The Hartree–Fock weight in chlorodifluoromethane, from energy moments

Chlorodifluoromethane, CHClF₂, has the SMILES FC(F)Cl, whose order numbers its heavy atoms. The conformer taken has these (x, y, z) in Å and their images under x → −x: F1 (−1.09, −0.44, 0.67), C2 (0, 0.08, 0.09), Cl4 (0, −0.37, −1.61), H on C2 (0, 1.17, 0.18). Ĥ is the Coulomb Hamiltonian of 8 electrons (34 more are frozen) in 5 orbitals: 12a′² 13a′² 7a″² 14a′² of Hartree–Fock (RHF) in cc-pVDZ, and the span of their most occupied MP2 natural virtual. Its rounded integrals define a finite-basis problem, not the continuum one. Energies are in mEh, with totals counted from E(RHF) = −696.832 Eh. The Fock levels are 12a′ −647, 13a′ −549 (42% on Cl4), 7a″ −484 (95% on Cl4), 14a′ −481 (94% on Cl4) and 15a′ 359. Percentages are uncertified weights of orbitals on atoms and, below, of vectors in excitations i → a of the RHF determinant (only the largest are listed).

ψ is the lowest of 11 ¹A′ states (in Cs), with energy E₀. Bound w = |⟨Φ|ψ⟩|², for the RHF determinant Φ, from its Lanczos coefficients a_k (diagonal) and b_k, which encode its energy moments, and a sharp floor under the second level. Bounds are rounded outwards. Widths are taken from the printed bounds; other table entries, intermediate steps and diagnostics use unrounded values.

As exceptions, (V/D)² and the share of the slack come from the printed numbers.

The second ¹A′ level (99% 14a′ → 15a′), rounded down, is β = 465. A verified Cholesky factorization of Ĥ − β plus a rank-one term proves that only ψ lies below it (this step needs the whole matrix, and is not timed below). So w is Φ's whole weight below 465. These are the heaviest excitations in ψ, each with the norm V and mean energy D of its part of ĤΦ, and the first-order weight (V/D)² (all uncertified):
excitation | coupling V | energy D | (V/D)² | weight in ψ
13a′² → 15a′² | 77 | 1290 | 0.0036 | 0.0036
12a′ 13a′ → 15a′² | 48 | 1512 | 0.0010 | 0.0013
14a′² → 15a′² | 33 | 1005 | 0.0011 | 0.00094
7a″² → 15a′² | 31 | 1014 | 0.00093 | 0.00075
12a′² → 15a′² | 21 | 1766 | 0.00014 | 0.00017

Their V² make up nearly all of the variance, b₁² = 103.82². With a₁ = 0, Cantelli's inequality gives w ≥ 465²/(465² + 103.82²) ≈ 0.952. Next, a₂ = 1256.65, so the Ritz values are 628.325 ∓ √(628.325² + 103.82²) = −8.52 and 1265.17. As E₀ is below the first, averaging (Ĥ − 1265.17)² in Φ gives w ≤ (103.82² + 1265.17²)/1273.69² ≈ 0.99332 (Gauss). For the other side, the pivots of the Lanczos matrix minus β start from d₁ = −465, with d₂ = 1256.65 − 465 + 103.82²/465 = 814.8. Closing the chain with a* = β + b₂²/d₂ = 465 + 109.77²/814.8 = 479.8 makes β an eigenvalue, with the levels −8.7, 465 and 1280.1 (Gauss–Radau) and the lowest eigenvector (1, −0.0837, 0.0188). No spectrum with these moments has less weight below β (Chebyshev–Markov–Stieltjes), so w ≥ 1/(1 + 0.0837² + 0.0188²) ≈ 0.99269.

Repeating this for 4 steps (0.5 ms to find a_k and b_k), the lowest levels also enclose E₀ (Lehmann, Ritz). The last column uses the uncertified w = 0.993134:
k | a_k | b_k | d_k | a* | E₀ ≥ | E₀ ≤ | w ≥ | w ≤ | width/(1 − w)
1 | 0 | 104 | −465 | 442 | −23.2 | 0 | 0.952 | 1 | 7.0
2 | 1257 | 110 | 815 | 480 | −8.69 | −8.52 | 0.99269 | 0.99332 | 0.092
3 | 1247 | 355 | 767 | 629 | −8.598 | −8.584 | 0.993094 | 0.993158 | 0.0093
4 | 1367 | 374 | 738 | 655 | −8.5911 | −8.5899 | 0.9931303 | 0.9931373 | 0.0010

At k = 3, 62% of the slack is in the lower bound, whose spectrum puts 0.00016 at 465. The true second level has 6.1×10⁻⁷, and the heaviest excited levels have 0.00096 at 1034 (56% 7a″² → 15a′²), 0.0054 at 1277 (84% 13a′² → 15a′²) and 0.00027 at 1496 (66% 12a′ 13a′ → 15a′²), uncertified. Lowering β to 228 or 86 would leave w ≥ 0.99297 or 0.99229. Knowing E₀ = −8.59 would give Eckart's w ≥ 465/473.59 ≈ 0.981, and Gordon's w ≤ 1/(1 + (8.59/103.82)²) ≈ 0.994, and then [0.993053, 0.993140] at k = 2, [0.9931279, 0.9931344] at k = 3 and [0.9931332, 0.9931338] at k = 4.

Varying C2–Cl4 (moving its two sides rigidly), with new orbitals each time:
C2–Cl4 | b₁ | a₂ | b₂ | β | w ≥ (Cantelli) | w at k = 2 | w later | heaviest excitation
1.76 Å | 104 | 1257 | 110 | 465 | 0.952 | [0.99269, 0.99332] | [0.99269, 0.99332] at k = 2 | 0.36% 13a′² → 15a′²
2.10 Å | 126 | 825 | 78 | 265 | 0.815 | [0.9755, 0.9782] | [0.9755, 0.9782] at k = 2 | 2.0% 13a′² → 15a′²
2.40 Å | 134 | 592 | 118 | 137 | 0.512 | [0.925, 0.956] | [0.94895, 0.94960] at k = 4 | 4.6% 13a′² → 15a′²
2.80 Å | 135 | 426 | 160 | 31 | 0.049 | [0.613, 0.922] | [0.881945, 0.882012] at k = 5 | 9.9% 14a′² → 15a′²

So w falls at each step from 1.76 Å to 2.80 Å.